A parabolic quantum dot with Dresselhaus coupling in a magnetic field

An electron in the continuum plane has H = ½π² + 18r² + 1.25(σ_xπ_x − σ_yπ_y), with π = p + 1.75(−y, x) for a field B = 3.5, Pauli matrices σ and ħ = m = e = 1. Enclose E, the lowest level with J = L_z − σ_z/2 = −3/2.

Bounds, including intermediate ones, are rounded outwards (lower ones down, upper ones up). Relative gaps and percentages come from the printed numbers.

The Fock–Darwin frequencies are Ω = √(36 + 3.0625) = 6.25 and Ω ± B/2 = 8 and 4.5. With n₊ and n₋ circular quanta, L_z = n₊ − n₋ and the energy is 6.25 + 8n₊ + 4.5n₋. The coupling raises n₊ while turning ↓ to ↑, with the squared element (1.25·8)²(n₊ + 1)/6.25 = 16(n₊ + 1), and raises n₋ while turning ↑ to ↓, with 5.0625(n₋ + 1). The sector is a chain with energies aᵢ and bonds bᵢ from i to i + 1:
i | n₊, n₋, spin | aᵢ | bᵢ²
0 | 0, 1, ↑ | 10.75 | 81/8
1 | 0, 2, ↓ | 15.25 | 16
2 | 1, 2, ↑ | 23.25 | 15.1875
3 | 1, 3, ↓ | 27.75 | 32
4 | 2, 3, ↑ | 35.75 | 20.25
5 | 2, 4, ↓ | 40.25 | 48
6 | 3, 4, ↑ | 48.25 | 25.3125
7 | 3, 5, ↓ | 52.75 | 64

Read as a gauge field, the coupling costs 1.5625, and the diamagnetic inequality gives H ≥ 6 − 1.5625 = 4.4375. Completing a square on each mode instead leaves 6.25 − 2 for ↓ and 6.25 − 1.125 for ↑, so H ≥ 4.25.

Cutting the chain gives upper bounds. For lower bounds, Cauchy–Schwarz trades each bond b of the tail for shifts −w and −b²/w of its two sites. If the tail then stays above ε, there are at most as many levels below ε as negative pivots dᵢ = aᵢ − ε − bᵢ²/dᵢ₊₁.

Keep 3 sites, with w alternating between 0.87 and 1.3 from b₂ on. Site 3 becomes 27.75 − 1.3 − 15.1875/0.87 ≥ 8.993, and site 4 becomes 35.75 − 0.87 − 32/1.3 ≥ 10.264. Every two sites these rise by 6.7 and 0.19. At ε = 8.821:
  d₂ = 14.429 − 0.87 ≈ 13.559
  d₁ = 6.429 − 16/13.559 ≈ 5.248972
  d₀ = 1.929 − (81/8)/5.248972 ≈ 0.000051
With no negative pivots, E ≥ 8.821. The plain cut at ε = 8.840 has
  d₂ = 14.41
  d₁ = 6.41 − 16/14.41 ≈ 5.29966
  d₀ = 1.91 − (81/8)/5.29966 ≈ −0.00050
With one negative pivot, E ≤ 8.840.

Keep 6 sites, with w alternating between 1.3 and 0.6 from b₅ on. Site 6 becomes 48.25 − 0.6 − 48/1.3 ≥ 10.7269230, and site 7 becomes 52.75 − 1.3 − 25.3125/0.6 ≥ 9.2625000. Every two sites these rise by 0.19 and 4.1. At ε = 8.8213201:
  d₅ = 31.4286799 − 1.3 ≈ 30.1287
  d₄ = 26.9286799 − 20.25/30.1287 ≈ 26.25656
  d₃ = 18.9286799 − 32/26.25656 ≈ 17.709937
  d₂ = 14.4286799 − 15.1875/17.709937 ≈ 13.5711105
  d₁ = 6.4286799 − 16/13.5711105 ≈ 5.2497049
  d₀ = 1.9286799 − (81/8)/5.2497049 ≈ 0.000000061
With no negative pivots, E ≥ 8.8213201. The plain cut at ε = 8.8213216 has
  d₅ = 31.4286784
  d₄ = 26.9286784 − 20.25/31.42868 ≈ 26.284362
  d₃ = 18.9286784 − 32/26.284362 ≈ 17.7112245
  d₂ = 14.4286784 − 15.1875/17.7112245 ≈ 13.57117134
  d₁ = 6.4286784 − 16/13.57117134 ≈ 5.249708686
  d₀ = 1.9286784 − (81/8)/5.249708686 ≈ −0.000000048
With one negative pivot, E ≤ 8.8213216.

In exact arithmetic, with gaps relative to the oscillator energy 6.25:
sites | first w | lower | upper | relative gap | seconds
1 | 2 | 8.7 | 10.8 | 0.34 | 0.04
2 | 1.3 | 8.78 | 9.11 | 0.053 | 0.04
3 | 0.87 | 8.821 | 8.840 | 0.0030 | 0.04
4 | 1.3 | 8.8212 | 8.8226 | 2.2e-4 | 0.04
5 | 0.68 | 8.821319 | 8.821354 | 5.6e-6 | 0.04
6 | 1.3 | 8.8213201 | 8.8213216 | 2.4e-7 | 0.04
8 | 1.3 | 8.82132021674 | 8.82132021739 | 1.0e-10 | 0.05

The eigenstate's weights on sites 0 to 5 are about 0.7138, 0.2622, 0.0228, 0.0011, 5.1e-5 and 1.1e-6 (uncertified). They give ⟨σ_z⟩ ≈ 0.473. Second-order perturbation theory from site 0 gives 10.75 − (81/8)/4.5 ≈ 8.500, which is below the best lower bound by 5.1% of 6.25.

The lowest level at six values of J:
J | without the coupling | lower | upper
3/2 | 14.25 | 11.24042 | 11.24043
1/2 | 6.25 | 4.53321 | 4.53322
−1/2 | 6.25 | 5.10442 | 5.10443
−3/2 | 10.75 | 8.82132 | 8.82133
−5/2 | 15.25 | 12.68441 | 12.68442
−7/2 | 19.75 | 16.63298 | 16.63299
Of these, J = 1/2 is the lowest. Any other J has n₊ ≥ 2 or n₋ ≥ 4, so its quanta carry at least 16. Completing squares with a share 0.35 of that energy absorbs the coupling, and leaves at least 6.25 + 0.65·16 + min(−2/0.35, −1.125/0.35) ≥ 10.935, so J = 1/2 is the ground state.